Quantum Max Cut on a polyhedron of 12 triangles and 1 hexagon

On 10 qubits, hᵢⱼ = (1 − SWAPᵢⱼ)/2 projects on a singlet. Bound the top eigenvalue λ of Σ hᵢⱼ over the 21 edges 1–2, 1–6, 1–10, 2–3, 2–8, 2–10, 3–4, 3–8, 4–5, 4–7, 4–8, 5–6, 5–7, 6–7, 6–10, 7–8, 7–9, 7–10, 8–9, 8–10, 9–10.

Bounds are rounded outwards (lower ones down, upper ones up). Percentages come from the printed bounds, and the share of λ that the matching achieves is rounded down.

Any state's score bounds λ from below. A maximum cut, {1,3,5,7,8,10} | {2,4,6,9}, misses 1–10, 3–8, 5–7, 7–8, 7–10, 8–10, and scores 15/2 as a product state. Singlets on the matching 1–2, 3–8, 4–5, 6–10, 7–9 leave 1/4 on the other edges, and score 5 + 16/4 = 9.

From above, a star of d edges has Σh ≤ (d+1)/2, so the positive parts of 2⟨h⟩ − 1 form a fractional matching. Its dual, yᵢ + yⱼ ≥ 1 with y = 1/2 on every vertex, gives λ ≤ (21 + 5)/2 = 13.

Squares of Hermitian operators are nonnegative, and expand by h² = h and {hᵢⱼ, hᵢₖ} = (hᵢⱼ + hᵢₖ − hⱼₖ)/2. Images are under the 6 symmetries generated by (1 3)(4 6)(8 10) and (1 3 5)(2 4 6)(7 10 8).
  (9 − 4(h₁,₂ + h₂,₃ + h₂,₈ + h₂,₁₀))² = 81 − 32(h₁,₂ + h₂,₃ + h₂,₈ + h₂,₁₀) − 8(h₁,₃ + h₁,₈ + h₁,₁₀ + h₃,₈ + h₃,₁₀ + h₈,₁₀), weight 3, 3 images
  (3 − 2(h₇,₉ + h₈,₉ + h₉,₁₀))² = 9 − 4(h₇,₉ + h₈,₉ + h₉,₁₀) − 2(h₇,₈ + h₇,₁₀ + h₈,₁₀), weight 36
  (3 − 2(h₁,₂ + h₁,₁₀ + h₂,₁₀))² = 9 − 6(h₁,₂ + h₁,₁₀ + h₂,₁₀), weight 8, 6 images
  (3 − 2(h₇,₈ + h₇,₁₀ + h₈,₁₀))² = 9 − 6(h₇,₈ + h₇,₁₀ + h₈,₁₀), weight 8
The weighted sum is ≥ 0, with constant 3×3×81 + 36×9 + 6×8×9 + 8×9 = 1557. Dropping non-edges, each coefficient of −h should reach 144:
  1–2, 1–6, 2–3, 3–4, 4–5, 5–6: 3×32 + 8×6 = 144
  1–10, 3–8, 5–7: 2×3×8 + 2×8×6 = 144
  2–8, 2–10, 4–7, 4–8, 6–7, 6–10: 3×32 + 8×6 = 144
  7–8, 7–10, 8–10: 3×8 + 36×2 + 8×6 = 144
  7–9, 8–9, 9–10: 36×4 = 144
So λ ≤ 1557/144 = 10.8125.

Diagonalization certifies 9.92294 ≤ λ ≤ 9.92295. Measured from the lower end, the stars are 31% off and these squares 9.0%. At level k of a hierarchy, a semidefinite program finds the best sum of squares of degree-k polynomials in Paulis or swaps:
  Pauli level 1 (12 moments): λ ≤ 12.8844, 30% off
  swap level 1 (132 moments): λ ≤ 10.2229, 3.0% off
  Pauli level 2 (132 moments, 0.1 s): λ ≤ 10.0832, 1.6% off
  swap level 1 plus products of two edges (618 moments, 1 s): λ ≤ 9.92295, <0.001% off

Uncertified ⟨h⟩ at swap level 1 (in brackets, one of several top eigenstates, symmetrized), for one edge of each symmetry class: 0.65 (0.65) on 1–2, 0.38 (0.33) on 1–10, 0.41 (0.38) on 2–8, 0.38 (0.42) on 7–8, 0.54 (0.50) on 7–9. The relaxation puts 12.012 on the 36 pairs within {1,2,3,4,6…10}, where a total spin ≥ 1/2 allows (9 − 1)(9 + 3)/8 = 12. That constraint with its symmetry images gives 10.2211, closing 1% of the gap.

Total spin 5 scores 0. For each lower total spin S, the top eigenvalue, and its bound from swap level 1 with ⟨hS²⟩ = S(S+1)⟨h⟩ imposed:
  S = 4, irrep [9,1], dimension 10 − 1 = 9: x/2 ≈ 3.707, where x² − 12x + 34 = 0; bound 3.770
  S = 3, irrep [8,2], dimension 45 − 10 = 35: 6.415; bound 6.610
  S = 2, irrep [7,3], dimension 120 − 45 = 75: 8.277; bound 8.588
  S = 1, irrep [6,4], dimension 210 − 120 = 90: 9.486; bound 9.798
  S = 0, irrep [5,5], dimension 252 − 210 = 42: 9.923; bound 10.206
Only S = 0 has a bound reaching λ.

By the printed squares alone, the matching achieves 9/10.8125 ≥ 83.2% of λ.